A one-dimensional mixture of one Bose gas and one Fermi gas with contact repulsion

Spinless particles fill an infinite line, with ħ = 1, total density 1 and pair potentials λc δ(x − x′). We bound the ground-state energy per particle, E, at λ = 0.05, 0.1, 1 and 10.

Species | Density | Mass | c with A | c with B
A (boson) | 0.1 | 1 | 3 | 3
B (fermion) | 0.9 | 1 | 3 | –

Bounds on E and e(γ) are rounded outwards (lower ones down, upper ones up). Gaps come from the printed numbers.

A Lieb–Liniger gas of density n, inverse mass μ and coupling g has the energy density μn³e(γ)/2, with γ = g/(μn). Here e rises from γ at weak coupling to π²/3, and is enclosed from its integral equation, at the unrounded γ. The lowest state of any symmetry is bosonic, so this is a lower bound for any set of species that share μ and g. Split H into such pieces, where the μ's of those that hold a species add to at most its 1/mass, and the g's of those that hold a pair to at most its λc. The pieces' energies add to a lower bound. Like fermions never meet, so their coupling counts as ∞.

λ | Piece | n | μ | g | γ | e(γ) ≥ | Energy
0.05 | AB | 1 | 0.0063 | 0.15 | 23.8 | 2.8031 | 0.00883
0.05 | B | 0.9 | 0.9937 | ∞ | ∞ | 3.2898 | 1.19158
So E ≥ 1.2004.
0.1 | AB | 1 | 0.013 | 0.3 | 23.1 | 2.789680 | 0.0181329
0.1 | B | 0.9 | 0.987 | ∞ | ∞ | 3.289868 | 1.1835678
So E ≥ 1.2017.
1 | AB | 1 | 0.13 | 3 | 23.1 | 2.789 | 0.1813
1 | B | 0.9 | 0.87 | ∞ | ∞ | 3.289 | 1.0430
So E ≥ 1.224.
10 | AB | 1 | 1 | 30 | 30.0 | 2.893 | 1.4465
So E ≥ 1.446.

From above, a group of species shares one Lieb–Liniger wavefunction, with μ averaged over its particles and g over its pairs. Groups that overlap are independent, and add the mean field λc n n′ for each two of their species. Separate domains divide the line; n is then the density inside one, and its energy is weighted by its share.

λ | Group | Domain (share) | n | μ | g | γ | e(γ) ≤ | Energy
0.05 | A | 1 (1) | 0.1 | 1 | 0.15 | 1.50 | 0.86236 | 0.00043
0.05 | B | 1 (1) | 0.9 | 1 | ∞ | ∞ | 3.2899 | 1.19917
Mean field adds 0.01350, so E ≤ 1.2131.
0.1 | A | 1 (1) | 0.1 | 1 | 0.3 | 3.00 | 1.353 | 0.00068
0.1 | B | 1 (1) | 0.9 | 1 | ∞ | ∞ | 3.290 | 1.19921
Mean field adds 0.02700, so E ≤ 1.2269.
1 | A | 1 (1) | 0.1 | 1 | 3 | 30.0 | 2.894 | 0.0014
1 | B | 1 (1) | 0.9 | 1 | ∞ | ∞ | 3.290 | 1.1992
Mean field adds 0.2700, so E ≤ 1.471.
10 | A | 1 (0.09) | 10/9 | 1 | 30 | 27.0 | 2.855 | 0.1762
10 | B | 2 (0.91) | 90/91 | 1 | ∞ | ∞ | 3.290 | 1.4481
So E ≤ 1.625.

Method | λ = 0.05 | λ = 0.1 | λ = 1 | λ = 10
E ≥, pieces of one species (0.02 s per λ) | 1.1995 | 1.1998 | 1.200 | 1.200
E ≥, pieces of up to two species (0.02 s) | 1.2004 | 1.2017 | 1.224 | 1.446
E ≤, all independent | 1.2131 | 1.2269 | 1.471 | 3.901
E ≤, one group | 1.6450 | 1.6450 | 1.645 | 1.645
E ≤, all apart | 1.2835 | 1.3161 | 1.494 | 1.625
E ≤, best grouping | 1.2131 | 1.2269 | 1.471 | 1.625
best gap/upper bound | 1.0% | 2.1% | 17% | 11%